Delsarte–Yudin bounds for 24 quaternionic lines on ℍP² with the Riesz repulsion 1/r²

N = 24 lines in quaternionic 3-space act as classical particles. Unit vectors x and y have the distance r = √(1 − |⟨x,y⟩|²). The energy E sums 1/r² over all 276 pairs, and E₀ is its minimum.

Bounds are rounded outwards (lower ones down, upper ones up) after allowing for numerical error, which can move even a round value. Gaps come from the printed bounds, and shares of the gap are rounded so that they add up.

With t = |⟨x,y⟩|², a pair has f(t) = 1/(1 − t). The zonal polynomials of ℍP² are P₁ = (3t − 1)/2, P₂ = (28t² − 21t + 3)/10, P₃ = (30t³ − 36t² + 12t − 1)/5, P₄ = (99t⁴ − 165t³ + 90t² − 18t + 1)/7, … By the addition theorem, each structure factor S_k = 1 + (1/12) Σ_pairs P_k(t) is a sum of squares. For h = Σ c_k P_k,
E = 288 c₀ − 12 h(1) + Σ_pairs (f − h) + 12 Σ_(k≥1) c_k S_k,
so E₀ ≥ 288 c₀ − 12 h(1) if h ≤ f and c₁, c₂, … ≥ 0.

Where should h touch f? The uniform moments are ⟨t^j⟩ = 1/3, 1/7, 1/14, … If S₁ to S_m vanished, a particle's 23 partners would have Σ t^j = 24⟨t^j⟩ − 1 = 7, 17/7, 5/7, … up to j = m. Rule m, the Gauss or Radau quadrature for these sums, puts w partners at each root t of a polynomial. As f's derivatives are nonnegative, its Hermite interpolant there is an h ≤ f. Each has c_k ≥ 0, and proves E₀ ≥ 12 Σ w f. The last column is the rule's own 1 + Σ w P_(m+1)(t), which no real configuration can make negative. All entries are calculated from the unrounded t and w.
m | polynomial | t (w) | f(t) | lower bound | S_(m+1)
1 | 23t − 7 | 7/23 (23) | 1.438 | 396.74 | −0.83
2 | t(49t − 17) | 0 (2.82), 0.347 (20.18) | 1.000, 1.531 | 404.624 | 0.77
At m = 3, 84t² + 7t − 11 has a root outside (0, 1). Rule 2 has S₄ = 1.8, S₅ = 0.46, S₆ = 1.2, S₇ = 0.94, S₈ = 1.1, and nothing negative up to k = 14, so by duality those degrees add nothing.

For an explicit h of degree 2, round the nodes to 0, 0.35, 0.35 (doubled where h is tangent). Calculated unrounded and shown to 5 decimals, f's divided differences are
order 0: 1, 1.53846, 1.53846
order 1: 1.53846, 2.36686
order 2: 2.36686
h = 1 + 1.53846t + 2.36686t(t − 0.35)
= 1 + 0.71006t + 2.36686t²
= 1.57481 + 1.6568 P₁ + 0.84531 P₂.
Here f − h = t(t − 0.35)² f⁽³⁾(ξ)/6 ≥ 0, h(1) = 4.07692 and E₀ ≥ 404.62.

The best of 1000 numerical descents has, numerically, 14 kinds of site, with t from 0.002 to 0.412. Its verified energy gives 404.624 ≤ E₀ ≤ 405.587. Random positions average 460.00, so the correlation energy (the amount that the upper bound saves) is 54.41. Relative to the correlation energy, the gap is 16% at degree 1 and 1.8% at 2.

Of the remaining gap of 0.963, Σ (f − h) supplies 92.2% (all shares are uncertified, and from unrounded values). Here the trial's pairs are assigned to the relaxed optimum's nearest shell in t:
r | partners, relaxed | partners, trial | share of gap
0.808 | 20.2 | 20.17 | 69.9%
1.000 | 2.82 | 2.83 | 22.3%
The S_k supply 7.8%. Forbidding P_k at degree 2 adds the last column to the relative gap. A 0 means zero within the solvers' tolerance.
k | c_k | relaxed S_k | trial S_k | share of gap | loss
1 | 1.65 | 0 | 0.00014 | 0.3% | 236%
2 | 0.837 | 0 | 0.0072 | 7.5% | 14%

No slack term can exceed the gap, so a ground state has every r ≥ 0.51 (by interval bounds on the last f − h; the trial's least is 0.767) and S₁ ≤ 0.963/(12c₁) ≤ 0.049.